Five pairs in 16 random-matrix levels, with two bands

A grain has 16 twofold levels at ε₁, …, ε₁₆ = 0, 0.5, 0.8, 2.1, 2.9, 3.5, 4.4, 5.3, 7.3, 8, 9.9, 11.1, 12.2, 12.7, 13.6, 15. With b_i† creating a pair in level i and n_i = b_i†b_i = 0 or 1, H = Σ 2ε_i n_i − Σ G_ij b_i†b_j, where G_ij = 0.5 among odd levels, 0.25 among even ones and 0.1 between the two. Bound the lowest energy E of 10 electrons that are all paired (4,368 states).

After allowing for any numerical error, bounds are rounded outwards (lower ones down, upper ones up). Gaps come from the printed numbers.

The best single filling of five levels gives E ≤ 12.6 − 2 = 10.6. Second-order perturbation theory lowers that by 0.5²/3 + 0.5²/7.2 + 0.5²/8.8 + 0.5²/8.8 + … (55 terms) ≈ 0.424, to 10.176, which the bounds below show to be over E. ⟨H⟩ is linear in the positive matrix P_ij = ⟨b_i†b_j⟩ of trace 5, and a single pair's energies are ≥ −0.91, 0.69, 1.17, 3.92, …, so E ≥ 5·(−0.91) = −4.55. Yang's cap of 5·12/16 = 15/4 on P's eigenvalues gives E ≥ (15/4)·(−0.91) + (5/4)·0.69 ≥ −2.55.

Projected BCS gives E ≤ 10.082 and diagonalization gives E ≤ 10.002, a gain of 0.598 on the single filling, and gaps are shares of that. Minimizing ⟨H⟩ under more and more conditions that every state obeys (⪰ 0 marks a Gram matrix) gives lower bounds:
(1) P ⪰ 0, ⟨n_i⟩ ≤ 1 and Σ⟨n_i⟩ = 5 (136 moments, 40 ms): E ≥ 3.741, gap 1047%. This optimum has |P(1,2)| = 1.00, above √((1 − ⟨n₁⟩)(1 − ⟨n₂⟩)) = √((1 − 1.00)(1 − 1.00)), which (2) forbids.
(2) Holes, ⟨b_i b_j†⟩ ⪰ 0 (136 moments, 50 ms): E ≥ 9.976, gap 4.3%.
(3) Positive density matrices for all 120 sets of two levels (256 moments, 0.4 s): E ≥ 9.976, no gain to these digits.
(4) ⟨n_i n_j⟩ ⪰ 0 and Σ_j ⟨n_i n_j⟩ = 5⟨n_i⟩ (256 moments, 0.4 s): E ≥ 9.976, no gain to these digits. This optimum violates (5), with the eigenvalue −0.0058 at k = 4.
(5) The 32 matrices ⟨m b_i†b_j + (1 − m) b_j b_i†⟩ ⪰ 0, with m = n_k or 1 − n_k and i, j ≠ k (256 moments, 0.6 s): E ≥ 9.978, gap 4.0%.
(6) Both halves of (5) separately, with Σ_(k≠i,j) ⟨n_k b_i†b_j⟩ = 4 P_ij for i ≠ j (1,936 moments, 5 s): E ≥ 9.990, gap 2.0%.
At (5), dropping (2) gives 9.973, (3) gives 9.976 and (4) gives 9.978.

Some of the moments at some of these optima (uncertified), beside the trial states':
optimum | (1) | (2) | (4) | (6) | projected BCS | diagonalization
⟨n₁⟩ | 1.00 | 0.98 | 0.98 | 0.99 | 0.99 | 0.99
⟨n₂⟩ | 1.00 | 0.99 | 0.99 | 0.99 | 1.00 | 0.99
⟨n₃⟩ | 1.00 | 0.98 | 0.98 | 0.98 | 0.98 | 0.98
⟨n₄⟩ | 1.00 | 0.98 | 0.98 | 0.98 | 0.99 | 0.98
⟨n₅⟩ | 0.68 | 0.91 | 0.91 | 0.92 | 0.93 | 0.92
⟨n₆⟩ | 0.07 | 0.04 | 0.04 | 0.04 | 0.02 | 0.04
⟨n₇⟩ | 0.14 | 0.08 | 0.08 | 0.07 | 0.06 | 0.06
⟨n₈⟩ | 0.02 | 0.01 | 0.01 | 0.01 | 0.004 | 0.01
⟨n₉⟩ | 0.03 | 0.01 | 0.01 | 0.01 | 0.01 | 0.01
⟨n₁₆⟩ | 0.001 | 0.0004 | 0.0004 | 0.0004 | 0.0002 | 0.0004
P(5,1) | 0.82 | 0.04 | 0.04 | 0.03 | 0.03 | 0.03
P(5,4) | 0.82 | 0.04 | 0.04 | 0.03 | 0.02 | 0.03
P(5,6) | 0.23 | 0.15 | 0.15 | 0.15 | 0.12 | 0.13
P(5,7) | 0.31 | 0.23 | 0.23 | 0.21 | 0.18 | 0.20
P(5,16) | 0.03 | 0.01 | 0.01 | 0.01 | 0.01 | 0.01
P's top eigenvalue | 5.00 | 1.18 | 1.18 | 1.16 | 1.14 | 1.15

So E is 9.990 to 10.002, with the lower bound from step (6), whose own certificate isn't printed. Other sectors are bounded by separate runs of step (6) and of the trial states. With levels 5 and 6 blocked by single electrons (energy 2.9 + 3.5) and four pairs in the rest, the total is 11.430 to 11.432. Breaking that pair changes the energy by 1.428 to 1.442, against 0.6 without interaction. With levels 4 and 6 blocked by single electrons (energy 2.1 + 3.5) and four pairs in the rest, the total is 11.769 to 11.774. Breaking that pair changes the energy by 1.767 to 1.784, against 1.4 without interaction.